Four spin-polarized electrons on Haldane's sphere at 2l = 14 with Coulomb repulsion in the n = 1 level

N = 4 spin-polarized electrons share the 15 orbitals of one Landau level on a sphere, a finite shell with l = 7. That is one flux quantum below the value 2l = 5 N − 5 of Laughlin's ν = 1/5 state. With n_m the number of pairs of angular momentum 2l − m (m odd), and Haldane's pseudopotentials V_m as coefficients,
H = 0.5029 n₁ + 0.4034 n₃ + 0.3086 n₅ + 0.2685 n₇ + 0.2468 n₉ + 0.2346 n₁₁ + 0.2286 n₁₃.
These are the rounded values for 1/r (in units of e²/εℓ) in the n = 1 Landau level, with r the chord in magnetic lengths ℓ and radius √6. There is no neutralizing background. Bound the ground-state energy E.

Bounds are rounded outwards (lower ones down, upper ones up), and the certificate's constant down. Gaps come from the printed numbers.

The 7 numbers n_m ≥ 0 sum to 6. Spread evenly over the pair states they give 2.159, the mean energy of all 1,365 states. The occupations 100000000111000 of the L_z orbitals give E ≤ 1.902. An unrestricted determinant (60 ms) gives E ≤ 1.842. The best vector in 69 occupation states (10 ms) gives E ≤ 1.785. Gaps to the best upper bound are given as shares of the 0.374 gained below that mean.

Minimizing ⟨H⟩ over mean n_m, under conditions that every state obeys, bounds E from below. The rank-k density multipole has the square G_k = 4 + 2 Σ R_k(m) n_m ≥ 0, where the 6j symbol in R_k(m) = 15(−1)^m{7 7 14−m; 7 7 k} makes it a polynomial in x = (14 − m)(15 − m)/112 − 1: R₁ = x, R₂ = (336 x² + 3 x − 112)/221.
With G₁ alone, the minimum 1.743 has n₅ = 56/17 and n₇ = 46/17, where R₁ ≈ −0.196, −0.500 and G₁ = 0. Dually, with rounded multipliers, every V_m ≥ 0.3345 + 0.1321 R₁, and Σ R_k n_m ≥ −2, so E ≥ 6·0.3345 − 2·0.1321 ≥ 1.742.
Each row gives the bound, and the multipole that its minimum violates most, both from unrounded n_m.
conditions | E ≥ | gap | worst multipole | time
G_k, k ≤ 1 | 1.743 | 11% | all ≥ 0 | <1 ms
Onsager's choice, subtracting the potential's own multipole expansion, gives 1.095 (gap 184%).

A rounded certificate for the full linear program subtracts
0.066 G₁
from H, leaving the constant −0.2640 and pair energies ≥ 0.3345. So E ≥ 6·0.3345 − 0.2640 ≥ 1.743. The best trial state's excess of 0.042 over that sits, by unrounded values, in n₃ (62%), G₁ (17%), n₉ (12%) and n₁₁ (6%), with the other 3% in smaller terms.

For cubic O, O†O + OO† has no three-body part, so it constrains the n_m too. Its positivity for O = a†a†a† (T1: 17 blocks up to 3×3, 20 ms) leaves the bound as it is. Adding O = a†a†a (T2: 21 blocks up to 7×7, 50 ms) gives 1.755 (gap 8.0%). In all, 1.755 ≤ E ≤ 1.785, with the lower bound from the run with T2, whose own certificate isn't printed.

The mean n_m at each optimum, and the structure factor from all the unrounded n_m (uncertified):
m | x | spread evenly | linear program | + T1, T2 | best trial
1 | 0.63 | 1.54 | 0 | 0.03 | 0.002
3 | 0.18 | 1.31 | 0 | 0.00 | 0.56
5 | −0.20 | 1.09 | 3.29 | 3.97 | 2.85
7 | −0.50 | 0.86 | 2.71 | 1.13 | 1.86
9 | −0.73 | 0.63 | 0 | 0.64 | 0.55
11 | −0.89 | 0.40 | 0 | 0.23 | 0.13
13 | −0.98 | 0.17 | 0 | 0.00 | 0.04
G_k/4 for k = 1, …, 12, linear program: 0, 0.08, 2.05, 1.09, 0.33, 1.15, 1.26, 1.03, 1.07, 0.64, 0.19, 0.37.
+ T1, T2: 0.00, 0.21, 1.77, 1.28, 0.49, 0.69, 1.45, 1.38, 0.74, 0.36, 0.42, 0.60.
Best trial: 0.03, 0.25, 1.71, 1.12, 0.67, 0.99, 1.15, 1.07, 0.86, 0.60, 0.44, 0.50.

Adding ⟨H⟩ ≤ 1.785 and extremizing each quantity proves that every ground state has ⟨n₁⟩ ≤ 0.44, ⟨n₃⟩ ≤ 0.87, 4.88 ≤ ⟨G₃⟩ ≤ 7.65 and G₁ ≤ 0.296. As L(L + 1) = 56 G₁, its angular momentum is L ≤ 3, out of a possible 22.